A moment bootstrap for the Kondo–Heisenberg model on the chain at n = 1

Spin-½ electrons move on an infinite one-dimensional lattice. Each site i also has a localized spin ½, labelled i′. The bonds are j–(j+1). Each site has two bonds.

  H = Σ_bonds [−t T_ij + J′ S_i′·S_j′] + Σ_sites J_K S_i·S_i′,

with T_ij = Σ_σ (c†_iσ c_jσ + h.c.), q_i = n_i − 1 and S_i the spin at i. Here t = 1, J′ = 2 and J_K = −4. There is n = 1 electron per site, and e is the ground-state energy per site. Which families of operators raise the lower bound on e most?

Bounds on e are rounded outwards (lower ones down, upper ones up). Gaps and percentages come from the rounded bounds.

For any operators O_a, the matrix ⟨O_a† O_b⟩ is positive semidefinite. The expectation values (moments) of a ground state averaged over the symmetries of H, particle–hole included, obey this. So the least energy of all symmetric moments that do, and that have the given density, is a lower bound, which a sum of squares certifies. The equation of motion
  [c_1↑, H] = −[c_0↑ + c_2↑] − 2(S_1′·σ c_1)↑
suggests which O to try, with σ the Pauli matrices.

Positive density matrices on single bonds, kept throughout, give e ≥ −3.7542. At that optimum the amplitudes g = ⟨c†_i↑ c_j↑⟩ around the unprimed orbital of a site have Σg² = 2 × 0.476² ≈ 0.453, above Pauli's limit ⟨n↑⟩(1 − ⟨n↑⟩) = 0.500 × 0.500 ≈ 0.250. Operators are taken from windows: those of radius 0 to 7, counted in bonds, around the site 0 hold 1, 3, 5, 7, 9, 11, 13 and 15 sites. Taking as O every c_i and c†_i in the largest window gives −3.3403. That optimum has Σg² = 2 × 0.320² ≈ 0.205. The orbital is empty, spin up, spin down or doubly occupied with probabilities 0.067, 0.433, 0.433 and 0.067, for which Cauchy–Schwarz allows 0.433(√0.067 + √0.067)² ≈ 0.116, so no state has these moments. Adding b_iσ = (2n_i,−σ − 1)c_iσ and S_i′ c_i gives −3.1066. With windows of radius 0, 1, 2, 3, 5 and 7 this bound is −3.7542, −3.2023, −3.1359, −3.1177, −3.1084 and −3.1066.

Upper bounds come from trial states. Uncorrelated sites, filled at random so as to minimize just the on-site terms, have energy −1. A Fermi sea among frozen local spins (hardly any net spin) gives e ≤ −2.1776. Matrix-product states of bond dimension 16, 40 and 100 give e ≤ −2.5082, −2.5222 and −2.5261. A gap is the distance from a lower bound to −2.5261, relative to the energy −1 + 2.5261 = 1.5261 gained over the uncorrelated sites.

Each round now tries every remaining family and keeps the best. One-site operators fill the window of radius 7, and the others that of radius 6, which has 12 bonds. Here a pair i, j is a bond; a triple i, j, k is any three connected sites; l is two bonds from i. Adjoints and all spin components are included, and an index may be primed. The 3-site ρ is the density matrix of the sites 0 1 2. A ground state also has ⟨[H, O]⟩ = 0, which is tried for number-conserving O of low degree whose equation needs no new moments. Each entry is the rise of the rounded lower bound, in percent of the distance 0.5805 from −3.1066 to the upper bound, and 0 stands for anything under 0.05.
family | new moments at first | round 1 | round 2 | round 3 | round 4
{n_i, n_i², S_i S_i′, S_i, c†_i c_j} | 196 | 8.8 | 0.3 | 0.1 | 0.1
{c_i c_i, c_i c_j} | 35 | 0 | 0.4 | 0.1 | 0
q_i c_j | 53 | 0.9 | 0.4 | 0.5 | 0.3
S_i c_j | 205 | 23.0 | 5.0 | kept | kept
c†_i c_j c_j | 53 | 0.4 | 0.7 | 0.5 | 0.4
S_i S_j | 313 | 57.7 | 0 | 0 | 0
S_i b_j | 205 | 5.8 | 1.8 | 0.5 | 0.4
q_i b_j | 53 | 1.6 | 0.6 | 0.1 | 0.1
c†_i c_j c_k | 245 | 1.2 | 0.4 | 1.1 | 0.8
c_i c_l | 22 | 0 | 0 | 0 | 0
S_i c_l | 204 | 1.8 | 4.0 | 1.5 | kept
S_i S_l | 291 | 0 | 0 | 0 | 0.5
3-site ρ | 387 | 75.7 | kept | kept | kept
⟨[H, O]⟩ = 0 | 0 | no equations | 0.1 | 0.1 | 0.1
Once 3-site ρ is in, the gain from S_i c_l grows from 1.8% to 4.0%. Once S_i c_j is in, the gain from c†_i c_j c_k grows from 0.4% to 1.1%. Most of what S_i S_j offered in round 1 is also supplied by 3-site ρ. Most of what S_i c_j offered in round 1 is also supplied by 3-site ρ.

In the ladder each row adds to those above it. The last columns are some uncertified means at one optimum. Sums and limits use their unrounded values.
added | moments | largest matrix | seconds for this solve alone | lower bound | gap | S_i·S_i′ | T_ij | S_i′·S_j′ | Σg² | its Cauchy–Schwarz limit
bonds only | 25 | 10 | <0.1 | −3.7542 | 80% | 0.108 | 1.904 | −0.709 | 0.453 | 0.244
c_i | 31 | 15 | <0.1 | −3.3403 | 53% | 0.190 | 1.281 | −0.649 | 0.205 | 0.116
{b_i, S_i′ c_i} | 69 | 45 | <0.1 | −3.1066 | 38% | 0.135 | 1.192 | −0.688 | 0.177 | 0.227
3-site ρ | 456 | 56 | 2 | −2.6669 | 9.2% | 0.149 | 1.157 | −0.456 | 0.167 | 0.219
S_i c_j | 644 | 93 | 2 | −2.6380 | 7.3% | 0.145 | 1.148 | −0.456 | 0.165 | 0.223
S_i c_l | 983 | 137 | 4 | −2.6295 | 6.8% | 0.145 | 1.142 | −0.454 | 0.163 | 0.223
c†_i c_j c_k | 1547 | 203 | 10 | −2.6249 | 6.5% | 0.144 | 1.142 | −0.454 | 0.163 | 0.224
A spin with two neighbours has Σ_j S_i·S_j ≥ −1. In the row '{b_i, S_i′ c_i}', the unprimed orbital of a site holds a spin with probability 0.652, which allows −0.652, yet the sum is −0.855. The later rows respect this to 0.01 on that orbital.

From the bound −2.6249 after round 4, leaving out 3-site ρ costs 0.2341; c_i costs 0.0698; S_i c_j costs 0.0180; {b_i, S_i′ c_i} costs 0.0114; S_i c_l costs 0.0070; c†_i c_j c_k costs 0.0046.

The gap 0.0988 of the best bound splits among the terms of H by the difference of their uncertified means:
term | coefficient per site | mean in the bound | in the best trial state | part of the gap
S_i·S_i′ | −4 | 0.1439 | 0.1505 | −0.026
T_ij | −1 | 1.1422 | 1.1033 | 0.039
S_i′·S_j′ | 2 | −0.4535 | −0.4104 | 0.086

Result: −2.6249 ≤ e ≤ −2.5261, a gap of 6.5%. The best mean-field energy found, −2.1776, is too high by 0.3485 to 0.4473.